Uncertainty principles compared for a three-term power-law potential in four dimensions

(a) A particle in four dimensions has H = −∇² + V with V = 2r⁴ + r² − 1/r (ħ²/2m = 1). E₀ is its lowest energy with angular momentum ℓ = 2. Find which inequalities for the kinetic energy T bound E₀, and how well.
(b) As in (a), with V = 2r⁴ + r² − 16/r.

Bounds are rounded outwards (lower ones down, upper ones up). Gaps and percentages come from the rounded numbers as printed.

(a) Writing ψ = r²Yf(r), with Y a spherical harmonic, makes f a radial function in 8 dimensions, with ∇²f = f″ + 7f′/r and weight r⁷.

The radial field r^q has divergence (q + 7)r^(q − 1), so Cauchy–Schwarz gives 4T⟨r^(2q)⟩ ≥ (q + 7)²⟨r^(q − 1)⟩². The power means ⟨r^k⟩^(1/k) grow with k.

Hardy, q = −1. T ≥ 9⟨1/r²⟩, so H ≥ U = 2r⁴ + r² − 1/r + 9/r², and
  r²(U − 21/2) = 2r⁶ + r⁴ − 21r²/2 − r + 9 = (r − 11/10)²(2r⁴ + 22r³/5 + 413r²/50 + 16900r/1331 + 900/121) + 25086r³/166375 + 767r²/605000 ≥ 0
gives E₀ ≥ 21/2 = 10.5.

Coulomb, q = 0. With s = 1/⟨1/r⟩, T ≥ 49/(4s²), while ⟨r⁴⟩ ≥ s⁴, ⟨r²⟩ ≥ s² and ⟨1/r⟩ = 1/s. So ⟨H⟩ ≥ F = 2s⁴ + s² − 1/s + 49/(4s²), and
  s²(F − 6607/504) = 2s⁶ + s⁴ − 6607s²/504 − s + 49/4 = (s − 7/6)²(2s⁴ + 14s³/3 + 55s²/6 + 406s/27 + 4876/567) + (227/252)(s − 7/9)² ≥ 0
gives E₀ ≥ 6607/504 > 13.10.

Heisenberg, q = 1. With s = √⟨r²⟩, T ≥ 16/s². But ⟨1/r⟩ ≥ 1/s points the wrong way for −1/r, so the minimum of 2s⁴ + s² − 1/s + 16/s², about 15.85, is not shown to be a bound.

Sharing T. A share α holds off the attraction, as αT − ⟨1/r⟩ ≥ −1/(49α) by q = 0, and the rest uses q = 1, with s = √⟨r²⟩ and T ≥ 16/s². The best share is near 0.044. For α = 1/20 the rest is at least F = 2s⁴ + s² + 76/(5s²), and
  s²(F − 129/8) = 2s⁶ + s⁴ − 129s²/8 + 76/5 = 2s²(s² − 3/2)² + 7(s² − 165/112)² + 67/8960 ≥ 0
gives E₀ ≥ −20/49 + 129/8 = 6161/392 > 15.71.

Upper bound. The mean energy of any trial state is at least E₀. The state f = e^(−a²r²/2) has ⟨rⁿ⁺²⟩/⟨rⁿ⟩ = (n + 8)/(2a²) and ⟨r⟩ = 35√π/(32a), and kinetic energy 4a². So ⟨H⟩ = 4a² + 40/a⁴ + 4/a² − 5√π·a/16, which has a minimum near a = 1.70, and a = 5/3 gives E₀ ≤ 100/9 + 648/125 + 36/25 − 25√π/48 < 16.82.

So 15.71 ≤ E₀ ≤ 16.82, a gap of 9.7% of the kinetic energy (11.4). Numerically (uncertified) E₀ ≈ 16.722. On the same scale the lower bounds 10.50, 13.10 and 15.71 miss it by 55%, 32% and 8.9%, and the upper by 0.86%.

(b) Hardy, q = −1. T ≥ 9⟨1/r²⟩, so H ≥ U = 2r⁴ + r² − 16/r + 9/r², and
  r²(U + 14/3) = 2r⁶ + r⁴ + 14r²/3 − 16r + 9 = (r − 5/6)²(2r⁴ + 10r³/3 + 31r²/6 + 170r/27 + 39166/5913) + (26011/5256)(r − 314/333)² ≥ 0
gives E₀ ≥ −14/3 > −4.67.

Coulomb, q = 0. With s = 1/⟨1/r⟩, T ≥ 49/(4s²), while ⟨r⁴⟩ ≥ s⁴, ⟨r²⟩ ≥ s² and ⟨1/r⟩ = 1/s. So ⟨H⟩ ≥ F = 2s⁴ + s² − 16/s + 49/(4s²), and
  s²(F + 4/5) = 2s⁶ + s⁴ + 4s²/5 − 16s + 49/4 = (s − 1)²(2s⁴ + 4s³ + 7s² + 10s + 1) + (64/5)(s − 15/16)² ≥ 0
gives E₀ ≥ −4/5 = −0.8.

Heisenberg, q = 1. With s = √⟨r²⟩, T ≥ 16/s². But ⟨1/r⟩ ≥ 1/s points the wrong way for −16/r, so the minimum of 2s⁴ + s² − 16/s + 16/s², about 2.788, is not shown to be a bound. Numerically it lies above E₀.

Sharing T. A share α holds off the attraction, as αT − 16⟨1/r⟩ ≥ −256/(49α) by q = 0, and the rest uses q = 1, with s = √⟨r²⟩ and T ≥ 16/s². The best share is near 0.60. For α = 3/5 the rest is at least F = 2s⁴ + s² + 32/(5s²), and
  s²(F − 37/4) = 2s⁶ + s⁴ − 37s²/4 + 32/5 = 2s²(s² − 1)² + 5(s² − 9/8)² + 23/320 ≥ 0
gives E₀ ≥ −1280/147 + 37/4 = 319/588 > 0.54.

Upper bound. The state f = e^(−a²r²/2) has ⟨rⁿ⁺²⟩/⟨rⁿ⟩ = (n + 8)/(2a²) and ⟨r⟩ = 35√π/(32a), and kinetic energy 4a². So ⟨H⟩ = 4a² + 40/a⁴ + 4/a² − 5√π·a, which has a minimum near a = 1.95, and a = 2 gives E₀ ≤ 16 + 5/2 + 1 − 10√π = 39/2 − 10√π < 1.78.

So 0.54 ≤ E₀ ≤ 1.78, a gap of 8.0% of the kinetic energy (15.5). Numerically (uncertified) E₀ ≈ 1.631. On the same scale the lower bounds −4.67, −0.80 and 0.54 miss it by 41%, 16% and 7.0%, and the upper by 0.96%.